3 particles with the Coulomb repulsion 1/r in a periodic 2D cell

3 identical classical particles lie in a periodic cell of area 3, which is a √3 : 2 rectangle. They and their images interact by v(r) = 1/r, in a uniform neutralizing background. Enclose e₀, the least value of the energy per particle e.

Bounds, including those on the frustration, are rounded outwards (lower ones down, upper ones up). Gaps come from the printed bounds.

The edges are 1.612, 1.861, and the wave exp(2πik·x) with indices (n₁ n₂) has k² = q/10.392, where q = 4n₁² + 3n₂². Take Ewald's split v = s + w with s = erfc(√π r)/r, and let a hat denote the Fourier transform. Then e = b + ½ Σ s(r) + ½ Σ m ŵ(k). The first sum is over a particle's partners and images, averaged over particles, and the second over k ≠ 0, with m = |Σ exp(2πik·x)|²/9. The constant is b = [−ŝ(0) − w(0)]/2 = −2. Both sums are nonnegative, and a particle's own images give 3.48×10⁻⁵, so e₀ ≥ −2.000.

A Bravais lattice fits if its reciprocal basis has integer indices with determinant ±3. The best found are:
basis | q | first three r (partners) | ½ Σ s | ½ Σ m ŵ | e, at most
(1 1) (1 −2) | 7, 16 | 0.821 (2), 1.241 (2), 1.352 (2) | 0.0504 | 0.0504 | −1.899
(1 0) (0 3) | 4, 27 | 0.62 (2), 1.241 (2), 1.612 (2) | 0.195 | 0.195 | −1.610
(0 1) (3 0) | 3, 36 | 0.537 (2), 1.075 (2), 1.612 (2) | 0.33801 | 0.33801 | −1.323
None of 303 numerical descents beats the first.

Following Delsarte and Yudin, move a function g(x) = Σ g_k cos(2πk·x)/3 from the first sum to the second. Both stay nonnegative if g lies below s summed over images and g_k ≥ −ŵ(k), and the bound rises by [g₀ − g(0)]/2. Linear programs find g, and Taylor bounds on boxes prove the inequality. Gaps are relative to the 0.101 between b and the upper bound. Unused waves have g_k = 0, so their ½ Σ m ŵ is dropped, which is listed for the best trial on the same scale. The relaxed (dual) optimum can give an unused wave an impossible m ≤ −0.002, and the first with k² < 5.5 is named.
q up to | waves | lower bound | gap | dropped | violated | seconds
3 | 2 | −1.979 | 79% | 50% | m(1 0) = −0.33 | 0.1
4 | 4 | −1.969 | 69% | 50% | m(2 2) = −0.18 | 0.04
7 | 8 | −1.937 | 38% | 2.1% | m(2 2) = −0.17 | 0.04
19 | 20 | −1.932 | 33% | under 0.1% | m(2 2) = −0.045 | 0.08
31 | 30 | −1.931 | 32% | under 0.1% | m(3 0) = −0.17 | 0.09
52 | 50 | −1.931 | 32% | under 0.1% | – | 0.1
So −1.931 ≤ e₀ ≤ −1.899.

Some waves of the best certificate, with m averaged over those related by symmetry (uncertified; 0 means zero within the solvers' tolerance):
indices | number | q | k | ŵ | ŵ + g_k | m, relaxed | m, trial
(0 1) | 2 | 3 | 0.537 | 0.331 | 0.290 | 0 | 0
(1 0) | 2 | 4 | 0.620 | 0.193 | 0.130 | 0 | 0
(1 1) | 4 | 7 | 0.821 | 0.0483 | 0 | 0.33 | 0.50
(0 2) | 2 | 12 | 1.075 | 0.00658 | 0 | 0.20 | 0
(1 2) | 4 | 16 | 1.241 | 0.00151 | 0 | 0.80 | 0.50
(2 0) | 2 | 16 | 1.241 | 0.00151 | 0 | 0.80 | 0
(2 1) | 4 | 19 | 1.352 | 0.000518 | 0 | 0.20 | 0.50
(0 3) | 2 | 27 | 1.612 | 3.31×10⁻⁵ | 0 | 0.33 | 1
(2 2) | 4 | 28 | 1.641 | 2.36×10⁻⁵ | 0.0012 | 0 | 0.50
Over all waves, and from unrounded values, the trial's ½ Σ (ŵ + g_k) m is 4% of the gap, with 4% from (2 2), and its pairs' s − g is the rest.

The infinite triangular crystal has e = −1.9605. This cell provably frustrates it, by between 0.029 and 0.062 per particle.